Three different atoms in a one-dimensional trap

Atoms A, B and C of masses 1, 2 and 4 move on a continuous line, each in a harmonic trap with ħ = ω = 1. Pairs repel by gδ(x − x′), with g(AB) = 0.5, g(AC) = 0.5 and g(BC) = 2. E is the lowest level of odd parity of the internal motion, without the centre of mass's ½.

Bounds are rounded outwards (lower ones down, upper ones up). Gaps come from the printed numbers.

In mass-scaled coordinates this is a plane oscillator, where a pair of reduced mass μ makes a δ line of strength γ = g√μ: 0.5√(2/3) = 0.40825 for AB, 0.5√(4/5) = 0.44721 for AC and 2√(4/3) = 2.3094 for BC. Each ordering fills a wedge of angle φ, with cos²φ = (2/3) × (4/5)/1² = 8/15 (43.089°) for BAC, cos²φ = (2/3) × (4/3)/2² = 2/9 (61.874°) for ABC and cos²φ = (4/5) × (4/3)/4² = 1/15 (75.037°) for ACB. Free levels are 2, 2, 4, 4, 4, 4, 6, 6, …, and hard cores on all three pairs give 1 + 180°/75.037° in ACB, so 2 ≤ E ≤ 3.399.

In the free states with (1, 0) and (0, 1) quanta along and across AB, √π V = 0.40825 × [[1, 0], [0, 0]] + 0.44721 × [[8/15, 0.4989], [0.4989, 7/15]] + 2.3094 × [[2/9, −0.4157], [−0.4157, 7/9]] ≈ [[1.160, −0.737], [−0.737, 2.005]], with eigenvalues 0.733 and 2.432, so first order estimates 2 + 0.733/√π = 2.414.

Weinstein weakens each line by letting it act on only n Hermite modes. With G their free resolvent, each negative eigenvalue of 1/γ + G(ε) is a level lifted above ε. Take ε = 2.36 and the mode x exp(−x²/2), which leaves 0.86 for the motion across. On one line G = Γ(−0.18)/2Γ(0.32) = −1.13515. Between lines whose directions differ by θ, √π G = Σⱼ C(2j, j) 4⁻ʲ cos²ʲ⁻¹θ (cos²θ − 2j sin²θ)/(2j + 2 − ε):
AB and AC, θ = 43.089°: √(8/15) × [−1/0.36 − (1/5)/1.64 − (4/15)/3.64 − (136/675)/5.64 − (448/3375)/7.64 + …], so the whole series gives G = −1.25386
AB and BC, θ = 61.874°: √(2/9) × [−1/0.36 − (2/3)/1.64 − (13/54)/3.64 − (50/729)/5.64 − (35/1944)/7.64 + …], so G = −0.86850
AC and BC, θ = 180° − 75.037°: −√(1/15) × [−1/0.36 − (9/10)/1.64 − (11/120)/3.64 − (83/10800)/5.64 − 0.000600/7.64 + …], so G = 0.48847.
On AB, AC and BC, 1/γ + G = [[2.44949 − 1.13515, −1.25386, −0.86850], [−1.25386, 2.23607 − 1.13515, 0.48847], [−0.86850, 0.48847, 0.43301 − 1.13515]], with eigenvalues −1.02, −0.0028 and 2.74. Of two free levels under 2.36, none can stay, so E ≥ 2.36. At 2.41, [[1.512, −1.116, −0.782], [−1.116, 1.299, 0.442], [−0.782, 0.442, −0.504]] lifts one of two, too few.

Rayleigh–Ritz with polynomials in each wedge's polar coordinates gives upper bounds. Gaps are relative to the shift from 2, about 0.361.
n | trial functions | lower | upper | gap | time
1 | 6 | 2.360 | 2.386 | 7.2% | 0.11 s
2 | 18 | 2.36112 | 2.36160 | 0.13% | 0.13 s
4 | 60 | 2.361211 | 2.361228 | 0.0047% | 0.16 s
8 | 126 | 2.3612244 | 2.3612268 | 0.00066% | 0.24 s
16 | 270 | 2.36122634 | 2.36122674 | 0.00011% | 0.47 s
So 2.36122634 ≤ E ≤ 2.36122674. Eight modes give 2.189 without AB (whose trial ⟨V⟩ is 0.123), 2.136 without AC (whose trial ⟨V⟩ is 0.186) and 2.053 without BC (whose trial ⟨V⟩ is 0.003).

The same methods enclose the other low levels of this symmetry.
level | free | bounds (lower at n = 8) | all cores hard
second | 2 | [2.725273, 2.725285] | 1 + 180°/61.874° ≈ 3.909 in ABC
third | 4 | [4.068979, 4.068980] | 1 + 180°/43.089° ≈ 5.177 in BAC
fourth | 4 | [4.323808, 4.323815] | 3 + 180°/75.037° ≈ 5.399 in ACB
fifth | 4 | [4.636801, 4.636833] | 1 + 360°/75.037° ≈ 5.798 in ACB
sixth | 4 | [4.747910, 4.747916] | 3 + 180°/61.874° ≈ 5.909 in ABC

Scaling all couplings:
g(AB), g(AC), g(BC) | lower at n = 16 | upper
0.05, 0.05, 0.2 | 2.0408055 | 2.0408056
0.25, 0.25, 1 | 2.1933697 | 2.1933699
1, 1, 4 | 2.6278678 | 2.6278695
5, 5, 20 | 3.2112738 | 3.2112816